Closed-form bounds for a C₂₄H₁₆ hydrocarbon with five hexagons in the Hubbard model

The molecule is C₂₄H₁₆, with the SMILES C=Cc1cc2ccc3cccc4c(-c5ccccc5)cc(c1)c2c34. Its 24 carbons, numbered in that order, have one π orbital each, and the 28 bonds are 1–2–…–19, 20–21–22, 23–24, 3–22, 5–23, 8–24, 12–24, 13–20, 14–19 and 21–23. The Hamiltonian is H = −t Σ hᵢⱼ + U Σ nᵢ↑nᵢ↓, where hᵢⱼ = Σσ (c†ᵢσ cⱼσ + h.c.) hops along a bond. Here t = 1 and U = 4, so energies are in units of t.

We bracket E₀, the lowest energy of this finite lattice model with 24 π electrons, from the bond graph and its spectrum. Working figures are rounded, while bounds come from interval arithmetic.

Bounds are rounded outwards (lower ones down, upper ones up), and working figures to the nearest. Gaps and percentages come from the printed bounds.

The graph is bipartite, with the 12 atoms 1, 3, 5, 7, 9, 11, 13, 15, 17, 19, 21 and 24 on one sublattice and 12 on the other, so by Lieb's theorem the ground state has spin 0. Its adjacency matrix A has no zero eigenvalues, and the eigenvalues are ±x, where y = x² solves y¹² − 28y¹¹ + 337y¹⁰ − … + 144 = 0. So x = 2.57846, 2.19002, 2.06026, 1.78066, 1.60931, 1.31796, 1.19882, 1.07179, 1, 0.80088, 0.64548 and 0.41116. Dropping the repulsion gives E₀ ≥ −2Σx ≥ −33.330.

Langer and Mattis's bound splits H − 24 by spin, into two copies of Tσ + Σsᵢ(nᵢσ − ½), where Tσ is one spin's hopping and sᵢ = 2nᵢ,−σ − 1 = ±1 is conserved. With s the diagonal matrix of those signs, each is at least −½tr√(A² + 1 − (As + sA)). Changing sign on one sublattice reverses only the last term, so by concavity it can be dropped:
E₀ ≥ 24 − tr√(A² + 1) ≈ 24 − 2(2.7656 + 2.4075 + 2.2901 + 2.0422 + 1.8947 + 1.6544 + 1.5611 + 1.4659 + 1.4142 + 1.2812 + 1.1902 + 1.0812) = −18.0966, and the certified bound is E₀ ≥ −18.097.

Counting closed walks avoids the eigenvalues. From tr A² = 56, Jensen's inequality gives E₀ ≥ 24 − 24√(7/3 + 1) ≥ −19.818. The graph has 28 bonds, 41 two-bond paths, 61 three-bond paths, nine three-armed stars and five 6-cycles, so tr A⁴ = 2×28 + 4×41 = 220 and tr A⁶ = 2×28 + 12×41 + 6×61 + 12×9 + 12×5 = 1082. The Gauss rule with these moments of y = x² has nodes at the roots of 134y² − 853y + 762, 1.0748 and 5.2909, with weights 16.8358 and 7.1642. It can only overestimate √(y + 1), whose fourth derivative is negative, so E₀ ≥ −18.220, which recovers 93% of the 1.721 that Jensen lost.

For upper bounds, let the two spins fill the negative levels of −A with opposite staggered potentials ±Δ. At Δ = 1.5, with ω = √(x² + Δ²), each eigenvalue ±x contributes −x²/ω to the hopping energy and Δ/ω to the total staggered moment.

x | eigenvalues | ω | x²/ω | Δ/ω
2.57846 | 2 | 2.98303 | 2.22876 | 0.50284
2.19002 | 2 | 2.65447 | 1.80683 | 0.56508
2.06026 | 2 | 2.54846 | 1.66558 | 0.58859
1.78066 | 2 | 2.32825 | 1.36186 | 0.64426
1.60931 | 2 | 2.19997 | 1.17723 | 0.68183
1.31796 | 2 | 1.99675 | 0.86992 | 0.75122
1.19882 | 2 | 1.92020 | 0.74845 | 0.78117
1.07179 | 2 | 1.84357 | 0.62310 | 0.81364
1.00000 | 2 | 1.80278 | 0.55470 | 0.83205
0.80088 | 2 | 1.70041 | 0.37721 | 0.88214
0.64548 | 2 | 1.63299 | 0.25514 | 0.91856
0.41116 | 2 | 1.55533 | 0.10869 | 0.96443

The hopping energy is −23.55494, and the moment per atom is m = 0.743818. Each atom's double occupancy is (1 − mᵢ²)/4, and uneven moments only lower the total, so this spin-density wave's repulsion is at most 24(1 − m²) ≈ 10.72163, and E₀ ≤ −12.833. A self-consistent unrestricted determinant reaches −12.885, with |n↑ − n↓| = 0.87 (1), 0.78 (4, 22), 0.77 (2, 6, 7, 9, 11, 20), 0.76 (10, 15, 16, 17, 18, 19), 0.68 (13, 14, 23) and 0.67 (3, 5, 8, 12, 21, 24) on the atoms in brackets.

A product of singlets puts the six-electron ground state on the hexagons {3, 4, 5, 21, 22, 23}, {8, 9, 10, 11, 12, 24} and {14, 15, 16, 17, 18, 19} (at most −3.6687 each) and the two-electron one on 1–2, 6–7 and 13–20 (2 − √8 = −0.8284 each). The other seven bonds average to zero, so E₀ ≤ −13.491.

With the product of singlets, −18.097 ≤ E₀ ≤ −13.491, a gap of 34% of that state's binding energy from separate atoms. Redoing the closed-form constructions at other U, with Δ retuned (to 0, the free determinant, for U ≤ 2), gives:

U | E₀ ≥ | ≤ spin-density wave | ≤ product of singlets | gap to the best of these
0.5 | −30.505 | −30.329 | −27.122 | 0.58%
1 | −28.014 | −27.329 | −24.487 | 2.5%
2 | −23.890 | −21.329 | −19.936 | 12%
8 | −11.751 | −6.834 | −7.560 | 55%
16 | −6.626 | −3.478 | −3.919 | 69%